Lowest energy at 6 flux quanta per cell in a rectangular lattice with plane group p2gg

A spinless charge in the infinite plane has H = (−i∇ − A)² + V, with

V = C₁ + 0.8 C₂
C₁ = sin x sin 2y
C₂ = sin 2x sin y

The coordinates are the phases bᵢ·r of the cell's reciprocal basis, so ∇² = ∂x² + 0.5∂y², with energies in units of ħ²b₁²/2m. Reciprocal vectors G = (h, j) have integer entries, and |G|² = h² + 0.5j². Lengths are in units of 1/b₁. The field B = curl A is uniform, and B times the cell's area is 2π × 6. Bound the bottom E₀ of the spectrum.

Bounds are rounded outwards (lower ones down, upper ones up) unless marked ≈, and the factors exp(−X/2) and √(1 − exp(−X)) below are rounded up. Percentages come from the printed numbers.

The cell's area is 4π²/√0.5, so B ≈ 0.675237, and without V the Landau levels are (2n + 1)B. Term by term V ≥ −(1×1 + 0.8×1) = −1.8, and subdividing the cell proves V ≥ v = −1.39. Hence E₀ ≥ B + v ≥ −0.715. By the diamagnetic inequality, E₀ is also at least its value with no field, which plane waves put above −0.120. To mix the two, let K = (−i∇ − A)² ≥ B and write H = 0.6K + (0.4K + V). The bracket is at least the bottom of −0.4∇² + V, which plane waves put above −0.295. So E₀ ≥ 0.6B − 0.295 ≥ 0.110, better than either.

Let P project on the lowest Landau level. It turns a wave exp(iG·r) into exp(−X/2) times a unitary, with X = |G|²/2B. These are the waves of V and V²:

wave | G² | sum of coefficients' sizes ≤ | X | exp(−X/2) ≤
C₁ | 3 | 1 | 2.22 | 0.330
C₂ | 4.5 | 1 | 3.3322 | 0.189
C₃ = cos x cos y | 1.5 | 1 | 1.111 | 0.574
C₄ = cos 2y | 2 | 1 | 1.481 | 0.477
C₅ = cos 2x | 4 | 1 | 2.96 | 0.228
C₆ = cos x cos 3y | 5.5 | 1 | 4.07 | 0.131
C₇ = cos 4y | 8 | 1 | 5.92 | 0.052
C₈ = cos 3x cos y | 9.5 | 1 | 7.03 | 0.030
C₉ = cos 2x cos 4y | 12 | 1 | 8.89 | 0.012
C₁₀ = cos 3x cos 3y | 13.5 | 1 | 10.0 | 0.007
C₁₁ = cos 4x | 16 | 1 | 11.8 | 0.003
C₁₂ = cos 4x cos 2y | 18 | 1 | 13.3 | 0.002

So ‖PVP‖ ≤ 1×0.33 + 0.8×0.189 = 0.4812. Each wave leaks out of the level with amplitude √(1 − exp(−X)), so the squared coupling to higher levels is at most (1×0.945 + 0.8×0.982)² ≤ 2.995. It's also at most ‖PV²P‖, and
V² = 0.41 + 0.4 C₃ − 0.16 C₄ − 0.25 C₅ − 0.4 C₆ − 0.25 C₇ − 0.4 C₈ + 0.25 C₉ + 0.4 C₁₀ − 0.16 C₁₁ + 0.16 C₁₂
makes that at most 0.41 + 0.4×0.574 + 0.16×0.477 + 0.25×0.228 + 0.4×0.131 + 0.25×0.052 + 0.4×0.03 + 0.25×0.012 + 0.4×0.007 + 0.16×0.003 + 0.16×0.002 ≤ 0.857. The two blocks of H are at least B − 0.4812 ≥ 0.1940 and 3B + v ≥ 0.6357. The 2×2 matrix with that diagonal and squared coupling 0.857 gives E₀ ≥ −0.537, which is no improvement. From above, the level's Gaussian state damps each wave by exp(−X). Centred at (1/3, 5/3)π, where C₁ ≈ −0.75 and C₂ ≈ −0.75, it gives E₀ ≤ 0.573.

The unitaries for (1, 0) and (0, 1) commute up to exp(±2πi × 1/6), so they reduce to 6×6 clock and shift matrices, times phases exp(iθ₁) and exp(iθ₂). Now let P keep N levels. At each θ, Ritz's method gives an upper bound. Any E < (2N + 1)B + v is a lower one if no eigenvalue falls below it on subtracting [PV²P − (PVP)²]/[(2N + 1)B + v − E] (Schur). The best state's energy is stationary in θ, so a grid of half-spacing δ misses it by at most ½Σ|V(G)|(|h| + |j|)²δ² ≈ 8.10δ², an allowance that the lower bounds include.

N | (2N + 1)B + v | E₀ ≥ | E₀ ≤ | width/(B − E₀) | allowance for θ | time
1 | 0.64 | −0.125 | 0.410 | 150% | 0.0069 | 0.3 s
2 | 1.99 | 0.200 | 0.404 | 57% | 0.00076 | 0.7 s
4 | 4.69 | 0.305 | 0.343 | 11% | 0.00076 | 1.2 s
8 | 10.09 | 0.31827 | 0.31907 | 0.22% | 8.5×10⁻⁵ | 4.0 s
14 | 18.19 | 0.31847 | 0.31859 | 0.034% | 8.5×10⁻⁵ | 8.7 s

So 0.31847 ≤ E₀ ≤ 0.31859, and the lattice lowers the energy by between 0.35664 and 0.35677. The lowest level's upper bound alone finds 74% of the proved 0.35664. At other fields:

flux quanta | B | E₀ | B − E₀
0 | 0 | [−0.120, −0.119] | [0.119, 0.120]
3 | 0.3376 | [0.124, 0.128] | [0.209, 0.214]
6 | 0.675237 | [0.31847, 0.31859] | [0.35664, 0.35677]
12 | 1.3505 | [0.818, 0.821] | [0.529, 0.533]